The spin of six strongly repelling electrons on a seven-site cluster with 13 bonds

The seven sites have one orbital each, and the 13 bonds are 1–2–…–7, 1–3, 1–4, 1–5, 1–6, 2–6, 2–7 and 3–6. The Hamiltonian is H = −t Σ hᵢⱼ + U Σ nᵢ↑nᵢ↓, where hᵢⱼ = Σσ (c†ᵢσ cⱼσ + h.c.) hops along a bond. Here t = −1, so energies are in units of |t|.

This finite Hubbard model holds six electrons, and E(S) is its lowest energy with total spin S. Which spin does the ground state have at large U, and from which U on can that be proved?

Each U that suffices for the proof is rounded up, as are bounds marked ≤, and any U up to which a trial state wins is rounded down. Ratios and percentages come from the printed numbers.

The one-electron levels are −2.17947, −1.62679, −1, −0.59324, 0.19203, 1.25175 and 3.95573. The fully polarized state fills the lowest six, for an energy of −3.9557 at any U. There is one hole, and the product of the matrix elements −t is positive around every loop, so Nagaoka's theorem puts that state among the lowest at U = ∞. Let T be the hopping, P project on states with no doubly occupied site, and Q = 1 − P. At U = ∞ only PTP is left.

S | multiplets in P | in Q | lowest of T | lowest of PTP
0 | 35 | 455 | −9.6125 | −3.4324
1 | 63 | 525 | −9.2058 | −3.6701
2 | 35 | 105 | −7.3869 | −3.8705
3 | 7 | 0 | −3.9557 | −3.9557

The septet wins at U = ∞, and since that state feels no repulsion, its energy E* ≈ −3.9557 is an upper bound at every U. For another spin, let γ be the height of PTP above E*, and κ the depth of T below E*, so that Q(H − E*)Q ≥ U − κ. With B = QTP, the Schur complement shows that this spin lies above E* once U > κ + ‖B(PTP − E*)⁻¹B†‖, and more crudely once U > κ + ‖B‖²/γ. For S = 2 the crude value is about 3.4312 + 17.08/0.0852. Keeping all of QHQ gives the exact U at which the spin passes E*. Each value is rounded up and verified (0.3 s in all), and covers every larger U.

S | κ | γ | ‖B‖² | U that suffices: crude | with the resolvent | with all of QHQ
0 | 5.6568 | 0.5233 | 26.72 | 56.8 | 30.5 | 23.7
1 | 5.2501 | 0.2856 | 23.57 | 87.8 | 33.7 | 27.2
2 | 3.4312 | 0.0852 | 17.08 | 204 | 47.6 | 43

So the ground state is a septet for every U ≥ 43. The crude test asks for 4.7 times that, and the resolvent for 1.11 times. Trial states show where full polarization fails. Moving the top electron to the lowest orbital with its spin reversed gains 3.4312, and costs U times the double occupancy Σ⟨nᵢ↑⟩⟨nᵢ↓⟩ = 0.726×0.022 + 0.664×0.038 + 0.827×0.218 + 0.640×0.207 + 0.754×0.143 + 0.726×0.266 + 0.661×0.106 ≈ 0.725. A Gutzwiller factor g on the doubly occupied amplitudes trades one for the other.

g | ⟨T⟩ − E* ≤ | double occupancy ≤ | beats E* for U <
1 | −3.4312 | 0.72521 | 4.73
0.7 | −3.2537 | 0.56392 | 5.76
0.5 | −2.7503 | 0.39751 | 6.91
0.3 | −1.6412 | 0.19193 | 8.55
0.2 | −0.8142 | 0.09549 | 8.52
0.1 | 0.1364 | 0.02572 | never

The best state with one reversed spin beats E* up to U = 42.9. The threshold for full polarization therefore lies between 42.9 and 43. The table's best Gutzwiller state gets to 20% of the latter. Uncertified values of E(S) − E*, for the spins that depend on U, are:

U | S = 0 | S = 1 | S = 2
1 | −4.280 | −4.185 | −2.750
2 | −3.277 | −3.303 | −2.169
5 | −1.707 | −1.662 | −1.074
10 | −0.699 | −0.659 | −0.439
20 | −0.096 | −0.118 | −0.123
50 | 0.277 | 0.134 | 0.013
100 | 0.401 | 0.210 | 0.050

Other electron numbers N < 7 go the same way.

N | E* | other S | κ | γ | ‖B‖² | U with the resolvent | with all of QHQ
2 | −3.8063 (S = 1) | 0 | 0.5526 | 0.0429 | 16.50 | 32.5 | 28.1
3 | −4.9092 (S = 1/2) | 3/2 | −0.1029 | 0.1029 | 0.00 | 0 | 0
4 | −5.4173 (S = 1) | 0 | 2.1952 | 0.1511 | 23.73 | 41.5 | 36.4
4 | the same | 2 | −0.0178 | 0.0178 | 0.00 | 0 | 0
5 | −5.2075 (S = 5/2) | 1/2 | 3.4050 | 0.1446 | 24.78 | 49.3 | 44
5 | the same | 3/2 | 2.3715 | 0.0177 | 18.68 | 264 | 259